Local energies of the spin-½ Heisenberg sawtooth chain with a field along z

Each cell n ∈ ℤ has spins aₙ and bₙ of length ½ (ħ = 1), and

H = Σₙ [aₙ·bₙ + bₙ·aₙ₊₁ − 0.75 aₙ·aₙ₊₁ − 0.5 (aᶻₙ + bᶻₙ)].

Bound the ground-state energy per cell, e, by Barta's inequality with Jastrow functions.

Bounds are rounded outwards (lower ones down, upper ones and ⟨H⟩ up), but a fraction's decimal after ≈ is rounded to the nearest. Gaps come from the printed bounds.

Turning every aₙ by π about z leaves no positive off-diagonal element. The ground state is then nonnegative, so for any ψ > 0, e is an average of the local energy Hψ/ψ per cell over configurations, and at least its minimum. A pattern lists the sites in the order a₁, b₁, a₂, … and repeats.

For ψ = 1 the local energy is −0.1875 on ↑↑, −1.6875 on ↑↓, 0.8125 on ↓↓, −0.9375 on ↑↑↑↓, −1.1875 on ↑↑↑↓↑↓ and −49/48 on ↑↑↓↑↓↓, and a search of all patterns finds nothing lower than −1.6875.

For ψ = Πₙ u^(2 (aᶻₙbᶻₙ + bᶻₙaᶻₙ₊₁)), lowering aᶻₙ and raising bᶻₙ multiplies ψ by u^(−2bᶻₙ₋₁ + 2aᶻₙ₊₁); lowering bᶻₙ and raising aᶻₙ₊₁, by u^(−2aᶻₙ + 2bᶻₙ₊₁); lowering aᶻₙ and raising aᶻₙ₊₁, by u^(−2bᶻₙ₋₁ + 2bᶻₙ₊₁) (with the values before the move).

pattern | local energy | at u = 5/7
↑↑ | −0.1875 | −0.1875
↑↓ | −0.6875 − u² | −1.1977
↓↓ | 0.8125 | 0.8125
↑↑↑↓ | −0.9375 | −0.9375
↑↑↓↓ | −0.1875 − 0.5u⁻² | −1.1675
↑↑↓↑↑↓ | −0.9375 − 0.25u² | −1.0651

Each piece of the local energy depends on at most five consecutive spins, so a configuration is a path through overlapping words, and the lowest is a cycle. The table shows a few, including the lowest from a search of them all, the pattern ↑↓, so e ≥ −939/784 ≈ −1.1977.

For ψ = Πₙ u^(2 (aᶻₙbᶻₙ + bᶻₙaᶻₙ₊₁)) v^(2 aᶻₙaᶻₙ₊₁) w^(2 (aᶻₙbᶻₙ₊₁ + bᶻₙaᶻₙ₊₂)) t^(2 bᶻₙbᶻₙ₊₁), lowering aᶻₙ and raising bᶻₙ multiplies ψ by u^(−2bᶻₙ₋₁ + 2aᶻₙ₊₁) v^(−2aᶻₙ₋₁ − 2aᶻₙ₊₁) w^(−2bᶻₙ₋₂ + 2aᶻₙ₋₁ − 2bᶻₙ₊₁ + 2aᶻₙ₊₂) t^(2bᶻₙ₋₁ + 2bᶻₙ₊₁); lowering bᶻₙ and raising aᶻₙ₊₁, by u^(−2aᶻₙ + 2bᶻₙ₊₁) v^(2aᶻₙ + 2aᶻₙ₊₂) w^(−2aᶻₙ₋₁ + 2bᶻₙ₋₁ − 2aᶻₙ₊₂ + 2bᶻₙ₊₂) t^(−2bᶻₙ₋₁ − 2bᶻₙ₊₁); lowering aᶻₙ and raising aᶻₙ₊₁, by u^(−2bᶻₙ₋₁ + 2bᶻₙ₊₁) v^(−2aᶻₙ₋₁ + 2aᶻₙ₊₂) w^(−2bᶻₙ₋₂ + 2bᶻₙ₋₁ − 2bᶻₙ₊₁ + 2bᶻₙ₊₂).

pattern | local energy | at u = 3/5, v = 9/10, w = 14/15, t = 8/9
↑↑ | −0.1875 | −0.1875
↑↓ | −0.6875 − u²v⁻²w⁴t⁻² | −1.11434
↓↓ | 0.8125 | 0.8125
↑↑↑↓ | −0.4375 − 0.5v⁻²w²t² | −0.8624
↑↑↓↑↑↓ | −13/48 − (1/3)(w⁻⁴t² + v²w⁻⁴) − 0.25u²w⁻⁴ | −1.0923
↑↑↓↑↓↑↑↓ | −0.625 − 0.25(w⁻⁴t² + u²w⁻²t⁻²) − 0.1875u²v⁻²w⁻² | −1.1117

With words of nine spins, the search finds no cycle below the pattern ↑↓, so e ≥ −1.1144.

A matrix-product state of bond dimension 32 gives e ≤ −1.056. Each row below optimizes one factor for every product of z components of its type, but for the conserved total, whose factor affects only ⟨H⟩ and is tuned for that. Distances count places in the order above. The factors printed above were simplified, so a row of the same type can do better. A gap is the distance to −1.056 as a fraction of |e| ≈ 1.056.

products | factors | e ≥ | gap | some lowest patterns | ⟨H⟩ in ψ | time without ⟨H⟩
one site | 1 | −1.6875 | 60% | ↑↓, ↓↑ | −0.74999 | 0.02 s
pairs, distance ≤ 1 | 3 | −1.188 | 13% | ↑↓, ↓↑, ↑↑↓↓ | −0.965 | 0.01 s
pairs, distance ≤ 2 | 5 | −1.175 | 11% | ↑↓, ↓↑, ↑↑↓↓ | −0.975 | 0.01 s
pairs, distance ≤ 3 | 7 | −1.112 | 5.3% | ↑↓, ↓↑, ↑↑↓↑↓↑↑↓ | −1.009 | 0.04 s
pairs, distance ≤ 4 | 9 | −1.108 | 4.9% | ↑↓, ↓↑ | −1.010 | 0.09 s
pairs, distance ≤ 5 | 11 | −1.105 | 4.6% | ↑↓, ↑↑↑↑↓↓↓↑, ↑↑↑↑↓↓↑↓↓↑ | −1.018 | 0.3 s
pairs, distance ≤ 6 | 13 | −1.103 | 4.5% | ↑↓, ↑↑↑↑↓↓↑↓↓↑, ↑↑↓↑↓↑↓↑↑↓↑↓ | not computed | 2 s
degree ≤ 4, distance ≤ 2 | 7 | −1.171 | 11% | ↑↓, ↓↑, ↑↑↓↓ | −0.936 | 0.04 s
degree ≤ 4, distance ≤ 3 | 15 | −1.104 | 4.5% | ↑↓, ↓↑, ↑↑↑↓↓↓ | −0.997 | 0.2 s

So local energies and that state give −1.103 ≤ e ≤ −1.056. The lower bound comes from the optimized factors of the row “pairs, distance ≤ 6”, by a separate certificate that is not printed. For comparison, locally translation-invariant density matrices on eight spins give e ≥ −1.081 (0.4 s), a gap of 0.025, which is 1.9 times narrower than the 0.047 of local energies. Altogether, with those density matrices, −1.081 ≤ e ≤ −1.056.